Josephson-coupled rotors on a graph of five sites and six bonds

Each site has an angle θᵢ of period 2π, with Lᵢ = −i∂/∂θᵢ and θᵢⱼ = θᵢ − θⱼ. Enclose the lowest eigenvalue E₀ of
  (a) H = 3L₁² + L₂² + 3L₃² + 3L₄² + L₅² − 60 cos θ₁₂ − 16 cos θ₁₃ − 60 cos θ₂₃ − 16 cos θ₂₄ − 60 cos θ₃₄ − 16 cos θ₃₅
  (b) H = 3L₁² + L₂² + 3L₃² + 3L₄² + 2L₅² − 16 cos θ₁₂ − 8 cos θ₁₃ − 16 cos θ₂₃ − 16 cos θ₂₄ − 8 cos θ₃₄ − 8 cos θ₃₅
  (c) H = 2L₁² + 2L₂² + 3L₃² + 2L₄² + L₅² − 40 cos θ₁₂ − 16 cos θ₁₃ − 20 cos θ₂₃ − 40 cos θ₂₄ − 16 cos θ₃₄ − 16 cos θ₃₅
  (d) H = 3L₁² + L₂² + L₃² + 3L₄² + L₅² − 8 cos θ₁₂ − 40 cos θ₁₃ − 40 cos θ₂₃ − 8 cos θ₂₄ − 40 cos θ₃₄ − 8 cos θ₃₅

Bounds are rounded outwards (lower ones down, upper ones up). Percentages come from the rounded numbers as printed.

(a) For positive ψ, the least value of Hψ/ψ is a lower bound (Barta). Take ln ψ = 2 cos θ₁₂ + (1/2) cos θ₁₃ + (3/2) cos θ₂₃ + (1/2) cos θ₂₄ + (3/2) cos θ₃₄ + (1/2) cos θ₃₅. With aᵢⱼ for its coefficients and sᵢ = Σⱼ aᵢⱼ, Lᵢ²ψ/ψ = Σⱼ aᵢⱼ cos θᵢⱼ − (Σⱼ aᵢⱼ sin θᵢⱼ)², and by Cauchy–Schwarz the square is at most sᵢΣⱼ aᵢⱼ sin²θᵢⱼ. The sites have s = 5/2, 4, 4, 2, 1/2. For H = Σ CᵢLᵢ² − Σ Jᵢⱼ cos θᵢⱼ, a bond with cosine c then contributes at least −aᵢⱼ(Cᵢsᵢ + Cⱼsⱼ)(1 − c²) − [Jᵢⱼ − aᵢⱼ(Cᵢ + Cⱼ)]c:
  1–2: −23(1 − c²) − 52c ≥ −52, at c = 1
  1–3: −(39/4)(1 − c²) − 13c ≥ −169/12, at c = 2/3
  2–3: −24(1 − c²) − 54c ≥ −54, at c = 1
  2–4: −5(1 − c²) − 14c ≥ −14, at c = 1
  3–4: −27(1 − c²) − 51c ≥ −613/12, at c = 17/18
  3–5: −(25/4)(1 − c²) − 14c ≥ −14, at c = 1
Adding the minima, E₀ ≥ −1195/6 ≥ −199.1667.

For an upper bound, take cos¹²(θ₁₂/2) cos¹²(θ₂₃/2) cos¹⁰(θ₃₄/2) cos⁴(θ₃₅/2). These bonds form a tree, so their angles are independent. A power n has ⟨cos θ⟩ = n/(n + 1), and adds n²/(8n − 4) to ⟨L²⟩ at each end. A bond outside the tree has the product of these means along its path, as the sines average to 0. So ⟨H⟩ = 4·(36/23) + 4·(36/23) + 6·(25/19) + 4·(4/7) − 60·(12/13) − 16·(12/13)·(12/13) − 60·(12/13) − 16·(12/13)·(10/11) − 60·(10/11) − 16·(4/5) ≤ −182.4722.

Hence −199.1667 ≤ E₀ ≤ −182.4722, a gap of 37% of the trial energy's height above the classical minimum (228 − 182.4722 = 45.5278).

(b) Take ln ψ = cos θ₁₂ + (1/2) cos θ₁₃ + (1/2) cos θ₂₃ + cos θ₂₄ + (1/2) cos θ₃₄ + (1/2) cos θ₃₅. The sites have s = 3/2, 5/2, 2, 3/2, 1/2. The bonds give
  1–2, 2–4: −7(1 − c²) − 12c ≥ −85/7, at c = 6/7
  1–3, 3–4: −(21/4)(1 − c²) − 5c ≥ −541/84, at c = 10/21
  2–3: −(17/4)(1 − c²) − 14c ≥ −14, at c = 1
  3–5: −(7/2)(1 − c²) − (11/2)c ≥ −317/56, at c = 11/14
Adding the minima, E₀ ≥ −9547/168 ≥ −56.8274.

For an upper bound, take cos⁶(θ₁₂/2) cos⁶(θ₂₃/2) cos⁶(θ₂₄/2) cos²(θ₃₅/2). So ⟨H⟩ = 4·(9/11) + 4·(9/11) + 4·(9/11) + 5·(1/3) − 16·(6/7) − 8·(6/7)·(6/7) − 16·(6/7) − 16·(6/7) − 8·(6/7)·(6/7) − 8·(2/3) ≤ −46.7464.

Hence −56.8274 ≤ E₀ ≤ −46.7464, a gap of 40% of the trial energy's height above the classical minimum (72 − 46.7464 = 25.2536).

(c) Take ln ψ = (3/2) cos θ₁₂ + (1/2) cos θ₁₃ + (1/2) cos θ₂₃ + (3/2) cos θ₂₄ + (1/2) cos θ₃₄ + cos θ₃₅. The sites have s = 2, 7/2, 5/2, 2, 1. The bonds give
  1–2, 2–4: −(33/2)(1 − c²) − 34c ≥ −34, at c = 1
  1–3, 3–4: −(23/4)(1 − c²) − (27/2)c ≥ −27/2, at c = 1
  2–3: −(29/4)(1 − c²) − (35/2)c ≥ −35/2, at c = 1
  3–5: −(17/2)(1 − c²) − 12c ≥ −433/34, at c = 12/17
Adding the minima, E₀ ≥ −2129/17 ≥ −125.2353.

For an upper bound, take cos¹⁰(θ₁₂/2) cos⁸(θ₂₃/2) cos¹⁰(θ₂₄/2) cos⁴(θ₃₅/2). So ⟨H⟩ = 4·(25/19) + 5·(16/15) + 4·(25/19) + 4·(4/7) − 40·(10/11) − 16·(10/11)·(8/9) − 20·(8/9) − 40·(10/11) − 16·(8/9)·(10/11) − 16·(4/5) ≤ −111.0182.

Hence −125.2353 ≤ E₀ ≤ −111.0182, a gap of 38% of the trial energy's height above the classical minimum (148 − 111.0182 = 36.9818).

(d) Take ln ψ = (1/2) cos θ₁₂ + (3/2) cos θ₁₃ + 2 cos θ₂₃ + (1/2) cos θ₂₄ + (3/2) cos θ₃₄ + (1/2) cos θ₃₅. The sites have s = 2, 3, 11/2, 2, 1/2. The bonds give
  1–2, 2–4: −(9/2)(1 − c²) − 6c ≥ −13/2, at c = 2/3
  1–3, 3–4: −(69/4)(1 − c²) − 34c ≥ −9385/276, at c = 68/69
  2–3: −17(1 − c²) − 36c ≥ −36, at c = 1
  3–5: −3(1 − c²) − 7c ≥ −7, at c = 1
Adding the minima, E₀ ≥ −124.0073.

For an upper bound, take cos⁸(θ₁₃/2) cos¹⁴(θ₂₃/2) cos⁸(θ₃₄/2) cos⁴(θ₃₅/2). So ⟨H⟩ = 4·(16/15) + 2·(49/27) + 4·(16/15) + 2·(4/7) − 8·(8/9)·(14/15) − 40·(8/9) − 40·(14/15) − 8·(14/15)·(8/9) − 40·(8/9) − 8·(4/5) ≤ −114.8126.

Hence −124.0073 ≤ E₀ ≤ −114.8126, a gap of 32% of the trial energy's height above the classical minimum (144 − 114.8126 = 29.1874).